Lower bounds from smaller clusters, for a negative biexciton with hole mass 1 and electron mass 10 in a plane

Five point charges move in a continuous plane, with H = Σ pᵢ²/2mᵢ + Σᵢ<ⱼ qᵢqⱼ/rᵢⱼ and ħ = 1. Particles 1 to 5 have charges −1, −1, −1, +1, +1 and masses 10, 10, 10, 1, 1. E is the bottom of the spectrum, at zero total momentum. No exclusion principle is imposed, as if identical particles were bosons or all had different internal states. Labels such as 14 name groups of particles. Bound E by splitting H.

Bounds are rounded outwards (lower ones down, upper ones up). Gaps, and percentages of them, come from the printed numbers.

If H is split into pieces, E is at least the sum of their ground energies. An attraction −g/r with kinetic energy νk²/2, where the momentum k is conjugate to the separation, has the ground energy −2g²/ν. An isolated pair has ν = 1/mᵢ + 1/mⱼ:
attracting pairs | g | ν | energy alone
14, 15, 24, 25, 34, 35 | 1 | 1.1 | −20/11

Drop the repulsions (12, 13, 23, 45) and divide each particle's kinetic energy equally among its attractions. Rounded down, the pairs get ν₁₄ = ν₁₅ = ν₂₄ = ν₂₅ = ν₃₄ = ν₃₅ = 0.3833, so E ≥ −2[6 × 1/0.3833] ≥ −31.308. Tuning the shares was found to gain under 1%.

At zero total momentum p₁ can be eliminated, and any combination Σcₙpₙ with cⱼ − cᵢ = 1 (and c₁ = 0) is conjugate to the separation of i and j. A semidefinite program picks
k₁₄ = 0.304p₂ + 0.304p₃ + p₄ + 0.215p₅, ν₁₄ = 0.54
k₁₅ = 0.304p₂ + 0.304p₃ + 0.215p₄ + p₅, ν₁₅ = 0.54
k₂₄ = −0.304p₂ + 0.696p₄ − 0.088p₅, ν₂₄ = 0.54
k₂₅ = −0.304p₂ − 0.088p₄ + 0.696p₅, ν₂₅ = 0.54
k₃₄ = −0.304p₃ + 0.696p₄ − 0.088p₅, ν₃₄ = 0.54
k₃₅ = −0.304p₃ − 0.088p₄ + 0.696p₅, ν₃₅ = 0.54
To three decimals, Σνk² is 0.2p₂² + 0.2p₃² + 1.096p₄² + 1.096p₅² + 0.2p₂·p₃ + 0.199p₂·p₄ + 0.199p₂·p₅ + 0.199p₃·p₄ + 0.199p₃·p₅ + 0.2p₄·p₅, and twice the kinetic energy is 0.2p₂² + 0.2p₃² + 1.1p₄² + 1.1p₅² + 0.2p₂·p₃ + 0.2p₂·p₄ + 0.2p₂·p₅ + 0.2p₃·p₄ + 0.2p₃·p₅ + 0.2p₄·p₅. Unrounded, the latter minus the former is positive semidefinite. So E ≥ −2[6 × 1/0.54] ≥ −22.223.

A triple can also keep part of a repulsion. Each takes a positive part of the kinetic form, which fixes its three ν (rounded here, with their shares of the isolated values; the rest of each is spent in triples that lack that pair). Its energy is at least inf (hφ)/φ for its Hamiltonian h and any φ > 0 (Barta). Here log φ is a polynomial of 255 terms in compactified distances, and Bernstein expansions verify the infimum. With optimized shares:
145 (and likewise 245, 345): potential −0.25/r₁₄ − 0.25/r₁₅ + (1/3)/r₄₅, with ν₁₄ = 0.1735 (16%), ν₁₅ = 0.1735 (16%), ν₄₅ = 0.0464 (2.3%). Its pair 14 alone would have −0.7205, and the triple is above −0.7295.
124 (and likewise 125, 134, 135, 234, 235): potential −0.375/r₁₄ − 0.375/r₂₄ + 0.5/r₁₂, with ν₁₄ = 0.3191 (29%), ν₂₄ = 0.3191 (29%), ν₁₂ = 0.0084 (4.2%). Its pair 14 alone would have −0.8814, and the triple is above −0.9549.
So E ≥ −3 × 0.7295 − 6 × 0.9549 ≥ −7.918.

From above, 300 correlated Gaussians give E ≤ −4.940, in ball arithmetic. Relative to that energy:
pieces | E ≥ | gap | seconds
pairs, equal shares | −31.308 | 534% | –
pairs, mixed momenta | −22.223 | 350% | 0.02
triples | −7.918 | 60% | 42
Thus −7.918 ≤ E ≤ −4.940, from the row for triples. Triples close 83% of the gap that pairs leave.

The rest is uncertified. The triples' own trial energies add up to −7.854, so up to about 2.1% of their gap comes from bounding them, and the rest from the splitting. With the repulsions dropped, the best triples would give about −20.8. In the Gaussian state the repulsion is 4.65 (12, 13, 23) and 1.83 (45), or 37% of the pairs' gap of 17.283. Each triple's mean in that state exceeds its bound. The last column is the loss, relative to |E|, of the best splitting without that triple and its copies.
triple | mean | excess, over all copies | loss without it
145 (×3) | −0.3323 | 1.1916 | 25%
124 (×6) | −0.6573 | 1.7856 | 197%

The relaxations' optimal ⟨1/r⟩, beside the Gaussian state's:
pairs | coupling | pairs' optimum | triples' optimum | Gaussians
12, 13, 23 | +1 | dropped | 1.4 | 1.55
14, 15, 24, 25, 34, 35 | −1 | 7.41 | 3.5 | 2.73
45 | +1 | dropped | 0.90 | 1.83